Lattice gas on the strained kagome lattice, with V₁, V₂, V₃, V₄, ε_A and ε_B

The infinite strained kagome lattice has sites (1,−1), (1,1) of type A and (2,0) of type B, repeated with periods (4,0) and (2,2), with metric R² = x² + 4y². Each site has an occupation n = 0 or 1, and H = Σ V nᵢnⱼ, counting each pair once, with couplings labelled by symmetry class. A particle also costs ε_A on type A and ε_B on type B.

class | R² | example | pairs per site
1 | 4 | (−1,1) to (1,1), A–A | 2/3
2 | 5 | (1,1) to (2,0), A–B | 4/3
3 | 13 | (1,1) to (−2,0), A–B | 4/3
4 | 16 | (1,−1) to (1,1), A–A, no site at its midpoint | 2/3

Bound the least energy per site E₀ at each density θ from 0 to 1, for (V₁, V₂, V₃, V₄, ε_A, ε_B) = (−8, 2, 2, 2, 0, 1), (6, 1, 3, −2, 2, 0) and (20, 18, −4, 5, 18, 0).

With spatial averages θ = ⟨n⟩ and P = ⟨nᵢnⱼ⟩, the energy per site is E = (2/3)V₁P₁ + (4/3)V₂P₂ + (4/3)V₃P₃ + (2/3)V₄P₄ + (2/3)ε_A θ_A + (1/3)ε_B θ_B. An inequality that holds in every state of a small cluster can be averaged over all the cluster's symmetry images. That makes it a linear constraint on these moments in any configuration, periodic or not. Below, a, b, c, … are the values on a cluster's sites, in order, and brackets give the classes of their pairs. Coexisting domains of two structures attain the chord between their points (θ, E). Kanamori's method proves a chord to be E₀ by writing E minus the chord as a sum of nonnegative terms. Overall θ = (2θ_A + θ_B)/3.

For (−8, 2, 2, 2, 0, 1), E = (1/3)θ_B − (16/3)P₁ + (8/3)P₂ + (8/3)P₃ + (4/3)P₄. A search of periodic cells suggests these structures, with moments (θ_A, θ_B, P₁, P₂, P₃, P₄):
I: the empty lattice; (0, 0, 0, 0, 0, 0); θ = 0, E = 0
II: particles only where y ≡ 1 mod 4 (6-site cell); (1/2, 0, 1/2, 0, 0, 0); θ = 1/3, E = −8/3
III: particles on type A and vacancies on type B; (1, 0, 1, 0, 0, 1); θ = 2/3, E = −4
IV: the full lattice; (1, 1, 1, 1, 1, 1); θ = 1, E = 5/3

On the pair a (−1,1), b (1,1) [types AA; in class 1], L₁ = ⟨b(1−a)⟩ = θ_A − P₁ ≥ 0.
Chord I–II is exact, as E + 8θ = (16/3)L₁ + 3θ_B + (8/3)P₂ + (8/3)P₃ + (4/3)P₄ ≥ 0.
On (1,−1), (1,1) [types AA; in class 4], L₂ = ⟨(1−a)(1−b)⟩ = 1 − 2θ_A + P₄ ≥ 0.
Chord II–III is exact, as E − (−4θ − 4/3) = (16/3)L₁ + (4/3)L₂ + (5/3)θ_B + (8/3)P₂ + (8/3)P₃ ≥ 0.
On (−2,0), (1,1) [types BA; in class 3], L₃ = ⟨(1−a)(1−b)⟩ = 1 − θ_A − θ_B + P₃ ≥ 0.
On (2,0), (1,1) [types BA; in class 2], L₄ = ⟨(1−a)(1−b)⟩ = 1 − θ_A − θ_B + P₂ ≥ 0.
Chord III–IV is exact, as E − (17θ − 46/3) = (4/3)L₂ + (8/3)L₃ + (8/3)L₄ + (10/3)(1 − θ_A) + (16/3)(1 − P₁) ≥ 0.

So at chemical potential μ the ground state has θ = 1/3 for −8 < μ < −4 and θ = 2/3 for −4 < μ < 17. A linear program at fixed θ also bounds E₀, starting from the range that the one-site moments leave each term alone (Fréchet's inequalities). At the θ of II and III these already give E₀ ≥ −8/3 and −4, which they attain. The L add nothing there.

For (6, 1, 3, −2, 2, 0), E = (4/3)θ_A + 4P₁ + (4/3)P₂ + 4P₃ − (4/3)P₄. The candidates are:
I: θ = 0, E = 0
V: vacancies on type A and particles on type B; (0, 1, 0, 0, 0, 0); θ = 1/3, E = 0
VI: particles only where x ≡ 0, 1, 2 mod 6 (9-site cell); (1/3, 2/3, 0, 1/3, 0, 1/3); θ = 4/9, E = 4/9
VII: vacancies only where x ≡ 1 mod 4 (6-site cell); (1/2, 1, 0, 1/2, 1/2, 1/2); θ = 2/3, E = 8/3
IV: θ = 1, E = 28/3

On the sites of L₂, L₅ = ⟨b(1−a)⟩ = θ_A − P₄ ≥ 0.
Chord I–V is exact, as E = (4/3)L₅ + 4P₁ + (4/3)P₂ + 4P₃ ≥ 0.
On the triangle a (2,0), b (−1,1), c (1,1) [types BAA; bc in class 1; ac in 2; ab in 3], the integer N = a+b+c has ⟨N⟩ = 2θ_A + θ_B and ⟨N²⟩ = 2θ_A + θ_B + 2P₁ + 2P₂ + 2P₃, so (N−1)(N−2) ≥ 0 gives L₆ = 1 − 2θ_A − θ_B + P₁ + P₂ + P₃ ≥ 0.
Chord V–VI is exact, as E − (4θ − 4/3) = (4/3)L₅ + (4/3)L₆ + (8/3)P₁ + (8/3)P₃ ≥ 0.
On (−1,1), (1,1), (0,2) [types AAB; ab in 1; ac, bc in 2], (a+b−c)(a+b−c−1) ≥ 0 gives L₇ = θ_B + P₁ − 2P₂ ≥ 0.
Chord VI–VII is exact, as E − (10θ − 4) = (4/3)L₃ + (4/3)L₅ + (8/3)L₆ + (2/3)L₇ + (2/3)P₁ ≥ 0.
On the sites of L₁, L₈ = ⟨(1−a)(1−b)⟩ = 1 − 2θ_A + P₁ ≥ 0.
Chord VII–IV is exact, as E − (20θ − 32/3) = 4L₃ + (4/3)L₄ + (4/3)L₅ + 4L₈ + (4/3)(1 − θ_B) ≥ 0.
So θ = 1/3 for 0 < μ < 4, θ = 4/9 for 4 < μ < 10 and θ = 2/3 for 10 < μ < 20.

For (20, 18, −4, 5, 18, 0), E = 12θ_A + (40/3)P₁ + 24P₂ − (16/3)P₃ + (10/3)P₄. The candidates are:
I: θ = 0, E = 0
V: θ = 1/3, E = 0
VIII: vacancies only where x − y ≡ 0 mod 4 (3-site cell); (1/2, 1, 0, 1/2, 1/2, 0); θ = 2/3, E = 46/3
IV: θ = 1, E = 142/3

On the sites of L₃, L₉ = ⟨b(1−a)⟩ = θ_A − P₃ ≥ 0.
Chord I–V is exact, as E = (16/3)L₉ + (20/3)θ_A + (40/3)P₁ + 24P₂ + (10/3)P₄ ≥ 0.
On the sites of L₇, (a+b+c−1)(a+b+c−2) ≥ 0 gives L₁₀ = 1 − 2θ_A − θ_B + P₁ + 2P₂ ≥ 0.
Chord V–VIII is exact, as E − (46θ − 46/3) = (20/3)L₄ + (16/3)L₉ + (26/3)L₁₀ + (14/3)P₁ + (10/3)P₄ ≥ 0.
Chord VIII–IV is exact, as E − (96θ − 146/3) = (10/3)L₂ + 24L₄ + (40/3)L₈ + (16/3)L₉ + 8(1 − θ_B) ≥ 0.
So θ = 1/3 for 0 < μ < 46 and θ = 2/3 for 46 < μ < 96.

The searches whose results were kept took 0.3 s.